Effective mass along ∇x from the ground state's density, in a face-centred orthorhombic lattice with space group Fmm2

In the infinite continuum, H = −∇² + (∇²√ρ)/√ρ has ground state √ρ, where

ρ = 1 + 0.15 C₁ − 0.7 C₂
C₁ = sin 2z
C₂ = cos x cos y sin z

The coordinates are the phases of the reciprocal basis vectors, in which ∇² = ∂x² + 1.5∂y² + 0.5∂z². For small k along ∇x the lowest band is φ|k|². Bound φ = m/m*, which is also a mean-field condensate's superfluid fraction at this density.

Bounds are rounded outwards (lower ones down, upper ones up). Percentages come from the printed numbers.

For periodic u, the state √ρ exp(iκ(x + u)) has energy κ²J, where J = ⟨ρ|∇(x + u)|²⟩ is a mean over the cell. The best u is exact to order κ², so φ = min J. Subdividing the cell proves 0.24 ≤ ρ ≤ 1.76, so φ ≥ 0.24. By Cauchy–Schwarz, any conserved current also gives a lower bound. A uniform one gives φ ≥ 1/⟨1/ρ⟩ ≥ 0.90, and straight streamlines (Leggett) the mean of each line's harmonic mean, φ ≥ 0.93. At fixed x, ρ averages to 1, so no u(x) improves on φ ≤ 1.

Any u has a residual r = ∇·ρ∇(x + u), and correcting it would lower J by exactly ⟨r (−∇·ρ∇)⁻¹ r⟩. Replacing ρ there by its extremes puts the minimum between J − R/0.24 and J − R/1.76, where R = ⟨r (−∇²)⁻¹ r⟩. These seven waves are needed, with −∇²f = tf:

wave | t | mean square
f₁ = sin x cos y sin z | 3 | 1/8
f₂ = sin x cos y cos z | 3 | 1/8
f₃ = sin 2x | 4 | 1/2
f₄ = sin 2x cos 2z | 6 | 1/4
f₅ = sin x cos y cos 3z | 7 | 1/8
f₆ = sin 2x cos 2y | 10 | 1/4
f₇ = sin 2x cos 2y cos 2z | 12 | 1/8

∇x·∇C₁ = 0 and ∇x·∇C₂ = −f₁. So u = 0 has r = 0.7 f₁ and R = 0.7²×(1/8)/3 ≈ 0.02042, giving 0.914 ≤ φ ≤ 0.989, which gains nothing from below. Next vary u in f₁.

−∇·(C₁∇f₁) = f₂ − 2 f₅
−∇·(C₂∇f₁) = (1/4) f₃ − (3/8) f₄ + (5/8) f₆ − (3/4) f₇

With coefficient c₁, J = 1 − 0.175 c₁ + 0.375 c₁². Near its minimum, u = 0.23 f₁ has J ≈ 0.97959 and
r = 0.01 f₁ − 0.0345 f₂ + 0.04025 f₃ − 0.060375 f₄ + 0.069 f₅ + 0.100625 f₆ − 0.12075 f₇.
Then R ≈ 0.000898 (its largest parts being 28% from f₆, 23% from f₃ and 17% from f₇), so 0.9758 ≤ φ ≤ 0.9791. The best u has the symmetry of ∇x·∇ρ, and all such waves up to a cutoff give:

symmetrized waves in u | J ≤ | φ ≥ | φ ≤ | width/(1 − φ) | time
2 with t ≤ 3 | 0.9796 | 0.9758 | 0.9791 | 15% | 0.9 ms
5 with t ≤ 6 | 0.9792 | 0.9768 | 0.9789 | 9.8% | 0.7 ms
14 with t ≤ 12 | 0.97855 | 0.97837 | 0.97853 | 0.74% | 2 ms
34 with t ≤ 23 | 0.978501 | 0.978472 | 0.978497 | 0.12% | 6 ms
76 with t ≤ 39 | 0.9784917 | 0.9784878 | 0.9784912 | 0.016% | 2 ms
171 with t ≤ 67 | 0.97849033 | 0.97849022 | 0.97849032 | 0.00046% | 8 ms

So 1.02198251 ≤ m*/m ≤ 1.02198263. Second order in ρ − 1 gives 1 − 0.02042, which is provably too high, by about 5.1% of 1 − φ. Along ∇y, φ lies in [0.9674, 0.9675], so that direction is heavier. Along ∇z, φ lies in [0.9775, 0.9776], so that direction is heavier.

Changing the modulation gives:

ρ | second order | certified φ
1 + 0.075 C₁ − 0.35 C₂ | 0.9949 | [0.9948, 0.9949]
1 − 0.7 C₂ | 0.9796 | [0.9786, 0.9787]
1 + 0.15 C₁ | 1 | 1